Handy–Bessis bounds for the potential 0.5r + 4r⁴ inside a hard wall at r = 1 (two dimensions, ℓ = 0)

A particle in two dimensions has H = ½p² + V(r) inside a hard wall at r = 1, with V = 0.5r + 4r⁴ and ħ = m = 1. Its angular momentum is ℓ = 0. Bound the lowest level of this sector, E₀.

Bounds, including derived ones, are rounded outwards (lower ones down, upper ones up). Widths come from the printed numbers.

The reduced radial function u obeys −0.5u″ + Uu = Eu, with U = −0.125r⁻² + 0.5r + 4r⁴, and vanishes at the origin like √r. The lowest state has no node, so μₜ = ∫rᵗ Gu dr, with G = √r, are the moments of a positive measure. For a test function Gh, (H − E)Gh = GR with
  R = −0.5h″ − 0.5r⁻¹h′ + (4r⁴ + 0.5r − E)h.
At E = E₀, ∫GRu dr = −σh(1), where σ = 0.5√r |u′| at r = 1. Taking h = rᵗ gives
  4μₜ₊₄ + 0.5μₜ₊₁ − Eμₜ − 0.5t²μₜ₋₂ + σ = 0
With μ₀ = 1, in terms of E, μ₁, μ₋₁, μ₂, μ₃ and μ₄,
  σ = E − 0.5μ₁ − 4μ₄
  μ₅ = −0.25E + 0.125μ₁ + 0.25Eμ₁ + 0.125μ₋₁ − 0.125μ₂ + μ₄
  μ₆ = 0.5 − 0.25E + 0.125μ₁ + 0.25Eμ₂ − 0.125μ₃ + μ₄
  μ₇ = −0.25E + 1.25μ₁ + 0.25Eμ₃ + 0.875μ₄

Their Hankel matrix must be positive, also when weighted by r⁻¹ − 1. For instance,
  μ₃μ₅ − μ₄² = −0.25Eμ₃ + 0.125μ₁μ₃ + 0.25Eμ₁μ₃ − 0.125μ₂μ₃ + μ₃μ₄ + 0.125μ₃μ₋₁ − μ₄² ≥ 0
Where that fails, some h has R > 0 and is not negative at a wall, which the integral above forbids at E₀. At E = −1,
  h = 1
  h′ = 0
  h″ = 0
  R = 4r⁴ + 0.5r + 1
R is positive for 0 < r < 1, term by term. As h > 0 too, the local energy E + R/h exceeds E, and E₀ > −1 (Barta).
At E = 3,
  h = −r⁴ + 1000r³ − 2200r² − 200r + 1410
  h′ = −4r³ + 3000r² − 4400r − 200
  h″ = −12r² + 6000r − 4400
  R = −4r⁸ + 4000r⁷ − 8800r⁶ − 800.5r⁵ + 6143r⁴ − 4100r³ + 6508r² − 3195r + 170 + 100r⁻¹
R is positive for 0 < r < 1. Also h > 0, so E₀ > 3.
At E = 3.6,
  h = −r⁴ − 20r³ + 42r² − 4r − 16.98
  h′ = −4r³ − 60r² + 84r − 4
  h″ = −12r² − 120r + 84
  R = −4r⁸ − 80r⁷ + 168r⁶ − 16.5r⁵ − 74.32r⁴ + 93r³ − 145.2r² + 95.91r − 22.872 + 2r⁻¹
R is positive for 0 < r < 1, with minimum 0.14 at r ≈ 0.673. Here h(1) = 0.02, and h changes sign just inside the wall. Kept only where h < 0, so that hR < 0, the test function is a trial state of energy below E, so E₀ < 3.6.
The table has the best bounds found as more moments are used, each with an exactly checked h. Diagonalization guides the search for E. The interval's width is relative to the first excitation energy in this sector, E₁ − E₀ ≈ 12.7.

moments up to | matrix size | E₀ | width | seconds
r⁴ | 3 | ≥ −0.1 | — | 0.06
r⁶ | 4 | ≥ 2.4 | — | 0.08
r⁸ | 5 | [3.13, 3.54] | 0.032 | 0.1
r¹⁰ | 6 | [3.3987, 3.4036] | 3.9×10⁻⁴ | 0.1
r¹² | 7 | [3.40028, 3.40062] | 2.7×10⁻⁵ | 0.1
r¹⁴ | 8 | [3.400471, 3.400512] | 3.2×10⁻⁶ | 0.2
r¹⁶ | 9 | [3.4004940, 3.4004947] | 5.5×10⁻⁸ | 0.2

With moments up to r⁸: without the matrix weighted by r⁻¹ − 1, only E₀ ≥ 1.6 is found.

Let E* be the lowest level for ℓ = 1. With test functions r^(3/2) h,
  R = −0.5h″ − 1.5r⁻¹h′ + (4r⁴ + 0.5r − E)h
  4μₜ₊₄ + 0.5μₜ₊₁ − Eμₜ − 0.5t(t + 2)μₜ₋₂ + σ = 0
  σ = E − 0.5μ₁ − 4μ₄
  μ₅ = −0.25E + 0.125μ₁ + 0.25Eμ₁ + 0.375μ₋₁ − 0.125μ₂ + μ₄
  μ₆ = 1 − 0.25E + 0.125μ₁ + 0.25Eμ₂ − 0.125μ₃ + μ₄
At E = 7.7,
  h = −r⁴ + 5r³ − 6.2r² − 0.5r + 2.701
  h′ = −4r³ + 15r² − 12.4r − 0.5
  h″ = −12r² + 30r − 12.4
  R = −4r⁸ + 20r⁷ − 24.8r⁶ − 2.5r⁵ + 21.004r⁴ − 41.6r³ + 59.49r² − 32.2995r + 4.0023 + 0.75r⁻¹
R is positive for 0 < r < 1, with minimum 0.013 at r ≈ 0.500. Also h > 0, so E* > 7.7.
At E = 8.4,
  h = r⁴ − 5r³ + 6.43r² − 0.9r − 1.529
  h′ = 4r³ − 15r² + 12.86r − 0.9
  h″ = 12r² − 30r + 12.86
  R = 4r⁸ − 20r⁷ + 25.72r⁶ − 3.1r⁵ − 17.016r⁴ + 45.215r³ − 66.462r² + 44.2955r − 12.8764 + 1.35r⁻¹
R is positive for 0 < r < 1, with minimum 0.0043 at r ≈ 0.700. Here h(1) = 0.001, and h changes sign just inside the wall, so E* < 8.4.
Moments up to r¹⁶ put E* in [8.1772558, 8.1772561], and E* − E₀ in [4.7767611, 4.7767621].